14 free fermions in a polyomino of 15 squares

· A · · · ·
B C · D · ·
E F G H I J
K L M N · ·
O · · · · ·

A to O are unit squares. Spinless fermions fill the lowest 14 levels λₙ of the continuum −∇² in their union, which has hard walls. Bound each level and the total energy. Which particle numbers close a shell?

Bounds, including those on the gaps between levels, are rounded outwards (lower ones down, upper ones up). Gaps and percentages come from the printed bounds.

With area 15, the Li–Yau bound on the sum is 2π×14²/15 ≥ 82.10. Cutting the region into rectangles, and freeing each side that isn't entirely wall, lowers every level. A rectangle's levels are π² times the sum of (half-waves/length)² along x and y:

piece | size | hard on | levels/π²
A, D | 1×1 | left, right, top | 1 + (1/2)² = 5/4; too high: 1 + (3/2)² = 13/4
BC | 2×1 | left, right | (1/2)² + 0 = 1/4; 1 + 0 = 1; (1/2)² + 1 = 5/4; too high: 1 + 1 = 2
EK | 1×2 | left | (1/2)² + 0 = 1/4; (1/2)² + (1/2)² = 1/2; (1/2)² + 1 = 5/4; too high: (3/2)² + 0 = 9/4
FGHLMN | 3×2 | bottom | 0 + (1/4)² = 1/16; (1/3)² + (1/4)² = 25/144; (2/3)² + (1/4)² = 73/144; 0 + (3/4)² = 9/16; (1/3)² + (3/4)² = 97/144; (2/3)² + (3/4)² = 145/144; 1 + (1/4)² = 17/16; too high: 0 + (5/4)² = 25/16
IJ | 2×1 | right, bottom, top | (1/4)² + 1 = 17/16; too high: (3/4)² + 1 = 25/16
O | 1×1 | left, right, bottom | 1 + (1/2)² = 5/4; too high: 1 + (3/2)² = 13/4

Hard partitions raise every level:

piece | size | levels/π²
AC | 1×2 | 1 + (1/2)² = 5/4; 1 + 1 = 2; too high: 1 + (3/2)² = 13/4
B, D, O | 1×1 | 1 + 1 = 2; too high: 1 + 2² = 5
EFGHKLMN | 4×2 | (1/4)² + (1/2)² = 5/16; (1/2)² + (1/2)² = 1/2; (3/4)² + (1/2)² = 13/16; (1/4)² + 1 = 17/16; (1/2)² + 1 = 5/4; 1 + (1/2)² = 5/4; (3/4)² + 1 = 25/16; (5/4)² + (1/2)² = 29/16; 1 + 1 = 2; too high: (1/4)² + (3/2)² = 37/16
IJ | 2×1 | (1/2)² + 1 = 5/4; 1 + 1 = 2; too high: (3/2)² + 1 = 13/4

Crouzeix–Raviart levels μₙ on triangles of diameter at most h give 1/λₙ ≤ 1/μₙ + (0.1893h)² (Liu). This proves λ₁₆ ≥ 19.1, which lets the Lehmann–Goerisch method turn 15 piecewise polynomial Ritz functions into lower bounds. Level by level, there are four lower bounds and two upper ones:

n | ≥ cut | ≥ enclosing 6×5 box | ≥ Liu | ≥ Lehmann | ≤ Ritz | ≤ partitioned
1 | 0.61 | 0.66 | 2.44 | 2.46068 | 2.46070 | 3.09
2 | 1.71 | 1.49 | 3.90 | 3.94547 | 3.94549 | 4.94
3 | 2.46 | 1.85 | 5.75 | 5.81918 | 5.81921 | 8.02
4 | 2.46 | 2.67 | 6.82 | 6.92059 | 6.92063 | 10.49
5 | 4.93 | 2.86 | 8.93 | 9.05346 | 9.05352 | 12.34
6 | 5.00 | 3.82 | 9.88 | 10.02339 | 10.02346 | 12.34
7 | 5.55 | 4.04 | 10.84 | 10.98101 | 10.98108 | 12.34
8 | 6.64 | 4.64 | 11.32 | 11.46283 | 11.46290 | 12.34
9 | 9.86 | 4.78 | 11.87 | 12.01481 | 12.01488 | 15.43
10 | 9.93 | 5.96 | 12.95 | 13.14702 | 13.14711 | 17.89
11 | 10.48 | 6.02 | 14.06 | 14.26129 | 14.26142 | 19.74
12 | 10.48 | 6.59 | 15.09 | 15.35116 | 15.35141 | 19.74
13 | 12.33 | 7.24 | 15.80 | 16.06182 | 16.06204 | 19.74
14 | 12.33 | 7.41 | 16.32 | 16.58518 | 16.58555 | 19.74

Below, bracketing sums the cut and partitioned columns, and the finer Liu row and the last row sum theirs. The other rows are separate runs. Rows with a polynomial degree use Lehmann–Goerisch and Ritz, on meshes that are plain or graded towards the re-entrant corners. Liu's totals are compared with the last upper bound.

method | size | total ≥ | total ≤ | gap/upper | time
bracketing | 7 and 6 pieces | 94 | 189 | 50% | –
Liu, h = 0.50 | 336 edges | 123.6 | – | 17% | 30 ms
Liu, h = 0.13 | 5664 edges | 145.9 | – | 1.5% | 0.4 s
degree 2 | 97 functions | no bound, as Ritz value 15 is 20.27 | 156.0 | – | 4 ms
degree 3 | 235 functions | 144.6 | 149.0 | 3.0% | 20 ms
degree 3, graded | 847 functions | 147.3 | 148.4 | 0.74% | 40 ms
degree 5, graded | 4171 functions | 148.0878 | 148.0894 | 0.0011% | 0.2 s

With λ₁₅ ≥ 18.28389, the lower bounds' mean spacing is 1.13. The widest proved gaps follow four particles (at least 2.13, or 1.9 spacings), two particles (at least 1.87, or 1.7 spacings) and 14 particles (at least 1.69, or 1.5 spacings). Even the narrowest, after seven particles, is at least 0.48, so all 14 levels are simple.